Two qubits with ZZ coupling, and one mode with transverse coupling

With Pauli matrices X, Y, Z and an untruncated oscillator a, in units of a's quantum,
H = Z₁ + Z₂ + 0.5Z₁Z₂ + a†a + 0.5(X₁ − X₂)(a + a†).
Bound the ground energy E from below, by sums of squares and by constraints on the ground state's moments.

Bounds are rounded outwards (lower ones down, upper ones up). Gaps and percentages come from the printed numbers, unless stated otherwise.

H is real and commutes with Z₁Z₂(−1)^(a†a) and the relabelling (2 → 1, 1 → 2, a → −a). A Ritz state with up to 10 quanta gives E ≤ −1.84456110, which is S ≈ 0.345 below the uncoupled level at −1.500. Dropping the square A†A with A = 0.5(X₁ − X₂) + a leaves −0.5 + Z₁ + Z₂ + 0.5(X₁X₂ + Z₁Z₂), so E ≥ −2.0616, a gap of 0.63 S.

Any other squares A†A may be dropped too, if what remains acts on the qubits alone. Letting A combine a, a† and qubit operators of the same symmetry gives −1.8675, closing 89% of that gap. Further terms in A, the best pair first, with the runners-up in brackets:
X₁X₂a and X₁X₂a†: −1.8474, 99% closed (in their place, the pair with Z₁Z₂a would reach about −1.8530 and that with Y₁Y₂a −1.8559).
Y₁Y₂a and Y₁Y₂a†: −1.84534, 99.6% closed (in their place, the pair with Z₁Z₂a would reach about −1.84534 and that with (Z₁a + Z₂a) −1.84738).

Pruned and rounded, such a certificate is H = R + Σ Qᵢⱼvᵢ†vⱼ, with Q positive semidefinite and given by its lower triangle:
v = (X₁ − X₂, i(Y₁ − Y₂), X₁Z₂ − Z₁X₂, i(Y₁Z₂ − Z₁Y₂), a, a†, X₁X₂a, X₁X₂a†),
Q = [0.333; −0.171, 0.167; 0.171, −0.094, 0.167; −0.099, 0.079, −0.079, 0.05; 0.215, −0.078, 0.013, −0.02, 0.422; 0.035, −0.078, −0.013, −0.02, 0, 0.078; −0.215, 0.013, −0.078, 0.02, −0.06, 0, 0.422; −0.035, −0.013, −0.078, 0.02, 0, 0.06, 0, 0.078].
Expanding reproduces H's terms with oscillators, here up to adjoints and relabelling:
X₁a: 0.215 + 0.035 + 0.215 + 0.035 = 0.5
a†a: 0.422 + 0.078 + 0.422 + 0.078 = 1
iY₁a: 0.078 − 0.078 + 0.078 − 0.078 = 0
X₁Z₂a: 0.013 − 0.013 + 0.013 − 0.013 = 0
iY₁Z₂a: 0.02 − 0.02 + 0.02 − 0.02 = 0
X₁X₂a†a: −2·0.06 + 2·0.06 = 0
What remains is R = −1.59 + 0.27X₁X₂ + 0.272(Y₁Y₂ − Z₁Z₂), whose lowest eigenvalue gives E ≥ −1.864. This short version closes 91% of the first gap.

Allowing every A that is linear in the oscillator is the same as minimizing ⟨H⟩ over moments of degree 2 with all ⟨A†A⟩ ≥ 0, and gives −1.84480. An eigenstate also has ⟨[H, O]⟩ = 0, which that optimum violates. Of the most violated cases, these four gain most, with shares from unrounded bounds:
[H, X₁a] = −0.5 + 0.5X₁X₂ − X₁a + 2iY₁a + iY₁Z₂a has the mean 0.0019. Imposed alone, it closes 1.2% of what is left.
[H, X₁X₂a²] = X₁a − X₂a − 2X₁X₂a² + 2i(X₁Y₂a² + Y₁X₂a²) has the mean −0.0051. Imposed alone, it closes under 1% of what is left.
[H, iY₁Z₂a] = −0.5(Y₁Y₂ + Z₁Z₂) + X₁a + 2X₁Z₂a − iY₁Z₂a − Y₁Y₂a² − Y₁Y₂a†a − Z₁Z₂a² − Z₁Z₂a†a has the mean 0.0019. Imposed alone, it closes under 1% of what is left.
[H, X₁Z₂a] = −0.5Z₂ + 0.5iX₁Y₂ + iY₁a − X₁Z₂a + 2iY₁Z₂a + i(X₁Y₂a² + X₁Y₂a†a) has the mean −2.6e-4. Imposed alone, it closes under 1% of what is left.
A ground state has ⟨O†[H, O]⟩ ≥ 0 as well, since O cannot lower its energy. One case limits the fourth moment:
O = a²: ⟨X₁a†²a − X₂a†²a + 2a†²a²⟩ ≤ 0.

In the table O runs over the products whose commutator fits the degree, and ⟨Oᵢ†[H, Oⱼ]⟩ is a positive matrix.
constraints | moments | lower bound | gap/S | time
degree 2: squares | 19 | −1.84480 | 6.9e-4 | 10 ms
and [H, O] | 19 | −1.84469 | 3.7e-4 | 10 ms
and O†[H, O] | 19 | −1.84469 | 3.7e-4 | 40 ms
degree 4: squares alone | 44 | −1.84480 | 6.9e-4 | 40 ms
and O†[H, O] for O = a² | 44 | −1.844575 | 4.0e-5 | 30 ms
and [H, O] | 44 | −1.8445697 | 2.5e-5 | 30 ms
and O†[H, O] | 44 | −1.84456176* | 1.9e-6 | 0.1 s
*Proved, but the solver was too inaccurate to tell whether these constraints give more.
Squares of degree 4 alone gain nothing, as their quartic terms cannot cancel. The solver's residuals are bounded with the ground state's ‖aᵏψ‖ ≤ 1, which follows from taking those powers for O. Maximizing ⟨H⟩ under the last row's constraints gives E ≤ −1.8445606 with no trial state.

With ⟨H⟩ held below the Ritz bound, the sixth row encloses these moments of the equal mixture of ground states:
moment | first row's optimum (uncertified) | proved
⟨Z₁⟩ | −0.785 | [−0.7853, −0.7851]
⟨Z₁Z₂⟩ | 0.622 | [0.6221, 0.6223]
⟨X₁a⟩ | −0.471 | [−0.4704, −0.4702]
⟨a²⟩ | 0.471 | [0.4702, 0.4704]
⟨a†a⟩ | 0.356 | [0.3553, 0.3555]